The two lowest ³D levels of Fe²²⁺, by Lehmann's method

Fe²²⁺ has four electrons around a clamped point nucleus of charge Z = 26. In the continuum, H = Σᵢ(pᵢ²/2 − 26/rᵢ) + Σᵢ<ⱼ 1/rᵢⱼ hartree. The sector ³D has spin 1, L = 2 and even parity, with multiplets at E₁ ≤ E₂ ≤ …. Enclose E₁ and E₂.

Bounds and ranges are rounded outwards (lower ends down, upper ends up), with c and η rounded up. Gaps and the last table's ranges come from the printed numbers.

For a large nuclear charge Z, first-order perturbation theory gives:
order as Z → ∞ | configuration | energy | at Z = 26
1 | 98.2% 1s²2s3d and 1.8% 1s²2p3p | −(85/72)Z² + 1.3399Z | −763.22
2 | 98.2% 1s²2p3p and 1.8% 1s²2s3d | −(85/72)Z² + 1.3922Z | −761.86
3 | 99.7% 1s²2s4d, 0.3% 1s²2p4p and traces of others | −(37/32)Z² + 1.2043Z | −750.31

Lehmann's method needs a proved count of the ³D levels below some ρ. Bazley's inequality 1/r₁₂ ≥ P(P r₁₂ P)⁻¹P gives solvable Hamiltonians below H, where P projects on pairs from a set of hydrogenic and compact Slater-type orbitals. All omitted orbitals of each l are lowered to the first of them (marked ≥) and feel no repulsion, so the lowest state that uses one is infinitely degenerate, and caps every bound.
orbitals | states | cap (core + omitted orbitals) | E₁ ≥ | E₂ ≥ | E₃ ≥
no repulsion | – | – | −798.056 | −798.056 | −781.625
1s–2s, 2p–4p, 3d–4d, 4f | 1080 | ²S + ≥5d at −753.263 | −769.989 | −768.825 | −756.932
1s–2s, 2p–4p, 3d–4d, 4f + 2 compact | 2127 | ²S + ≥5d at −749.805 | −766.532 | −765.470 | −753.475
1s–3s, 2p–4p, 3d–5d, 4f + 5 compact | 10685 | ²P° + ≥5p at −747.134 | −765.319 | −764.241 | −752.192
1s–3s, 2p–4p, 3d–5d, 4f + 14 compact | 75295 | ²P° + ≥5p at −746.539 | −764.699 | −763.398 | −751.627

From above, 500 Gaussians exp(−Σ aᵢⱼ rᵢ·rⱼ) times (uₓ + iu_y)(vₓ + iv_y), with u and v linear in the rᵢ, projected on ³D, give E₁ ≤ −764.0521 and E₂ ≤ −762.7567. E₁ and E₂ are at least 0.65 apart; E₂ and E₃ are at least 11 apart. So exactly two levels lie below ρ = −751.627.

If (H − x)(H − ρ)/(H + c) is negative on a j-dimensional trial space, with H + c > 0, at least j levels lie between x and ρ. For normalized Ritz vectors ψᵢ with values Uᵢ, the inverse is needed only on Rᵢ = (H − Uᵢ)ψᵢ, and only from above (Goerisch). Split H into kinetic and potential energy, T + V. In this sector H ≥ −764.699, so a dilation gives 0.88T + V ≥ −764.699/0.88. Hence H + c ≥ 0.12(T + 400) for c = 917 ≥ 0.12 × 400 + 764.699/0.88. Heat kernels then give a matrix η ≥ ⟨Rᵢ,(T + 400)⁻¹Rⱼ⟩. As (ρ + c)/0.12 ≤ 1380, level i loses about 1380ηᵢᵢ/(ρ − Uᵢ) while that is well below the spacings. Otherwise a higher vector's loss can drag down the levels beneath it. The proved bounds solve the whole 2×2 problem, in ball arithmetic.
15 Gaussians (3.7 s): U = −762.710, −749.780. The last isn't below ρ, so this count gives no lower bound.
50 Gaussians (18 s):
  U₁ = −763.866, ‖R₁‖² = 40800, η₁₁ = 0.153, proved E₁ ≥ −779.4
  U₂ = −762.549, ‖R₂‖² = 31500, η₂₂ = 0.129, proved E₂ ≥ −777.2
180 Gaussians (130 s):
  U₁ = −764.045, ‖R₁‖² = 10400, loss ≈ 1380 × 0.00612/12.4 = 0.68, proved E₁ ≥ −764.723
  U₂ = −762.751, ‖R₂‖² = 9560, loss ≈ 1380 × 0.00545/11.1 = 0.68, proved E₂ ≥ −763.422
500 Gaussians (1100 s):
  U₁ = −764.0521, ‖R₁‖² = 2600, loss ≈ 1380 × 3.77×10⁻⁴/12.4 = 0.042, proved E₁ ≥ −764.0939
  U₂ = −762.7567, ‖R₂‖² = 1990, loss ≈ 1380 × 3.54×10⁻⁴/11.1 = 0.044, proved E₂ ≥ −762.8005

Lower bounds with 500 Gaussians, and gaps relative to binding energies of about 29.7 and 28.4:
method | E₁ | E₂
comparison Hamiltonian | −764.699 (2.2%) | −763.398 (2.3%)
Lehmann without the weight 1/(H + c) | −989 (757%) | −926 (575%)
one vector, ρ = the next comparison level | −764.750 (2.3%) | −762.8005 (0.15%)
one vector, ρ = the bound just proved for the level above | −764.424 (1.3%) | −762.8005 (0.15%)
both vectors together | −764.0939 (0.14%) | −762.8005 (0.15%)
For E₁, moving ρ from −763.398 to −751.627 by including the higher vector narrows the gap by a factor of 17.

The ³D continuum starts at the lowest ²S level of Fe²³⁺, which a separate calculation puts in [−734.317, −734.315]. The best enclosures follow, with each binding energy also written as 264.5/ν². The last two columns are the trial states', and uncertified.
i | Eᵢ | Eᵢ − E₁ | binding | ν | ⟨Σrᵢ⟩ | repulsion
1 | [−764.0939, −764.0521] | 0 | [29.735, 29.779] | [2.9802, 2.9825] | 0.811 | 33.17
2 | [−762.8005, −762.7567] | [1.251, 1.338] | [28.439, 28.486] | [3.0471, 3.0497] | 0.853 | 34.39